Ground-state phase diagram of the Ising model on the square lattice

The infinite square lattice consists of the integer points (x, y), with metric R² = x² + y². Each site has a spin σ = ±1, and H = Σ J σᵢσⱼ, counting each pair once, with couplings labelled by symmetry class.

class | R² | example | pairs per site
1 | 1 | (0,0) to (1,0) | 2
2 | 2 | (0,0) to (1,1) | 2
5 | 8 | (0,0) to (2,2) | 2

Bound the ground-state energy per site, E₀, for all real J₁, J₂ and J₅.

With spatial averages C = ⟨σᵢσⱼ⟩, the energy per site is E = 2J₁C₁ + 2J₂C₂ + 2J₅C₅. An inequality that holds in every state of a small cluster can be averaged over all the cluster's symmetry images. That makes it a linear constraint on these moments in any configuration, periodic or not. Below, a, b, c, … are the values on a cluster's sites, in order, and brackets give the classes of their pairs.

On the right triangle a (0,0), b (1,0), c (0,1) [ab, ac in class 1; bc in 2], ⟨(b+c−a)²⟩ = 3 − 4C₁ + 2C₂ ≥ 1, as the sum is odd, so L₁ = 1 − 2C₁ + C₂ ≥ 0.
On the straight row a (0,0), b (1,1), c (2,2) [ab, bc in 2; ac in 5], (a−b+c)² ≥ 1 gives L₂ = 1 − 2C₂ + C₅ ≥ 0.
On the sites of L₂, (a+b+c)² ≥ 1 gives L₃ = 1 + 2C₂ + C₅ ≥ 0.
On the sites of L₁, (a+b+c)² ≥ 1 gives L₄ = 1 + 2C₁ + C₂ ≥ 0.

These, with the obvious 1 − C₅ ≥ 0, enclose a polytope with 5 vertices. As E is linear, its least value at a vertex bounds E₀ from below.

vertex | k with Lₖ = 0 | C₁ | C₂ | C₅ | E
I | 1, 2 | 1 | 1 | 1 | 2J₁ + 2J₂ + 2J₅
II | 1, 3, 4 | 0 | −1 | 1 | 2J₅ − 2J₂
III | 2, 4 | −1 | 1 | 1 | 2J₂ + 2J₅ − 2J₁
IV | 1, 2, 3 | 1/2 | 0 | −1 | J₁ − 2J₅
V | 2, 3, 4 | −1/2 | 0 | −1 | −J₁ − 2J₅

Periodic structures realize these:
I: σ = +1 everywhere.
II: σ = −1 only where y ≡ 0 mod 2 (2-site cell).
III: σ = −1 only where x + y ≡ 0 mod 2 (2-site √2×√2 cell).
IV: σ = −1 only where y ≡ 0, 1 mod 4 (4-site cell).
V: σ = −1 only where 2x + y ≡ 0, 1 mod 4 (4-site cell).

As all 5 are realized, the bound is always exact. A realized vertex is a ground state wherever no adjacent vertex (in brackets) is lower:
I: J₁ + 2J₂ ≤ 0 (II), J₁ ≤ 0 (III), J₁ + 2J₂ + 4J₅ ≤ 0 (IV).
II: J₁ + 2J₂ ≥ 0 (I), 2J₂ ≥ J₁ (III), J₁ + 2J₂ ≥ 4J₅ (IV), 2J₂ ≥ J₁ + 4J₅ (V).
III: J₁ ≥ 0 (I), J₁ ≥ 2J₂ (II), J₁ ≥ 2J₂ + 4J₅ (V).
IV: J₁ + 2J₂ + 4J₅ ≥ 0 (I), 4J₅ ≥ J₁ + 2J₂ (II), J₁ ≤ 0 (V).
V: J₁ + 4J₅ ≥ 2J₂ (II), 2J₂ + 4J₅ ≥ J₁ (III), J₁ ≥ 0 (IV).

The last table starts from the box in which each moment has its own range, and admits the Lₖ by cluster size. It counts the region's vertices and those that a structure realizes. The searches whose results were kept took 0.5 s.

inequalities | vertices | realized | relative volume
none | 8 | 2 | 4.00
up to 3 sites | 5 | 5 | 1.00